A quantum dot of five unit cubes in two layers

Layer 1:
· A B
C D ·

Layer 2:
· · ·
E · ·

Layers are stacked along z, with x to the right and y up the page. Bound the lowest eigenvalue λ of the continuum −∇² in the union of A to E, with ψ = 0 on its surface. Then bound the probabilities of some well-occupied cubes.

Bounds, including those on probabilities, are rounded outwards (lower ones down, upper ones up). Gaps and the probabilities' ranges come from the printed bounds.

Enlarging the dot lowers λ, so the enclosing 3×2×2 box gives λ ≥ π²(1/9 + 1/4 + 1/4) ≥ 6.031. The ball of the same volume 5, with a radius just under 1.0608, lies lower too (Faber–Krahn), so λ ≥ π²/1.0608² ≥ 8.770. Along a wall-to-wall chord of length ℓ, the kinetic energy is at least π²/ℓ² per unit probability. Summed over the axis-parallel chords through a point, 1/ℓ² is 1/4 + 1/4 + 1 = 3/2 in A, C and D; 1/4 + 1 + 1 = 9/4 in B and E. So λ ≥ 3π²/2 ≥ 14.80.

A plane section, which costs at least its own lowest level (certified separately), can replace two of the chords. Each cube then pays for its section and for the chord normal to it.

normal | sections and their lower bounds | a cheapest cube | λ ≥
x | AD, CE 12.33; B 19.73 | A: 12.33 + π²/4 | 14.79
y | CDE 9.58; AB 12.33 | D: 9.58 + π²/4 | 12.04
z | ABCD 8.58; E 19.73 | C: 8.58 + π²/4 | 11.04

The inscribed 2×1×1 box AB gives λ ≤ 9π²/4 ≤ 22.21. A better trial state mixes the normalized ground states of four boxes, each extended by zero: u₁ on AB (2×1×1, level 22.21), u₂ on AD (1×2×1, level 22.21), u₃ on CD (2×1×1, level 22.21) and u₄ on CE (1×1×2, level 22.21). Where they overlap, (∫uᵢuⱼ, ∫∇uᵢ·∇uⱼ) is (0.360, 5.34) for u₁u₂, u₂u₃ and u₃u₄. These are rounded to the safe side, and ψ = 3u₁ + 5u₂ + 5u₃ + 3u₄ has ∫ψ² ≥ 107.6 and ∫|∇ψ|² ≤ 2097.68, so λ ≤ 19.50.

Hersch's method gives each shared face its own number p, and adds p∫ψ² over that face to the energy on one side and −p∫ψ² on the other, which changes nothing in total. Each cube then separates into intervals with these Robin coefficients at their ends (∞ at walls), and λ is at least the lowest cube's level. The table gives each interval's two coefficients and its ground state, with rounded constants and coordinates measured within the cube, and adds up the exact levels, each rounded down.

cube | x ends: ground state | y | z | level ≥
A | (∞, 1.9): sin(2.27x) | (−0.5, ∞): sin(1.17(1−y)) | (∞, ∞): sin(πz) | 5.14 + 1.35 + 9.86 = 16.35
B | (−1.9, ∞): sinh(1.80(1−x)) | (∞, ∞): sin(πy) | (∞, ∞): sin(πz) | −3.24 + 9.86 + 9.86 = 16.48
C | (∞, −0.5): sin(1.17x) | (∞, ∞): sin(πy) | (∞, 1.9): sin(2.27z) | 1.35 + 9.86 + 5.14 = 16.35
D | (0.5, ∞): sin(1.84(1−x)) | (∞, 0.5): sin(1.84y) | (∞, ∞): sin(πz) | 3.37 + 3.37 + 9.86 = 16.60
E | (∞, ∞): sin(πx) | (∞, ∞): sin(πy) | (−1.9, ∞): sinh(1.80(1−z)) | 9.86 + 9.86 − 3.24 = 16.48

Hence λ ≥ 16.35, set by A and C, which beats the planes' 14.79. Subdividing tightens this. Each row below uses the optimal p on its grid for the lower bound, and Rayleigh–Ritz with piecewise triquadratic functions for the upper one. Graded parts grow as 1:3:5 from both ends.

parts per side | numbers p | functions | lower | upper | gap/upper | time
1 | 4 | 9 | 16.47 | 18.49 | 11% | 10 ms
2 equal | 76 | 171 | 17.12 | 18.25 | 6.2% | 30 ms
4 equal | 784 | 1911 | 17.60 | 18.10 | 2.8% | 0.2 s
4 graded | 784 | 1911 | 17.71 | 18.08 | 2.0% | 0.2 s
6 graded | 2844 | 7139 | 17.86 | 18.05 | 1.1% | 0.9 s

Add a potential ±v where the ground state has probability P. As a trial state it gives λ(±v) ≤ λ ± vP, so with λ ≤ 18.05, Hersch's lower bounds on λ(+v) and λ(−v) confine P.

place | v | λ(+v) ≥ | λ(−v) ≥ | proved range of P | best trial state
D | 5 | 19.14 | 15.13 | 21.8% to 58.4% | 39.7%
C | 5 | 18.41 | 15.38 | 7.2% to 53.4% | 26.4%
A | 5 | 18.36 | 15.43 | 6.2% to 52.4% | 25.0%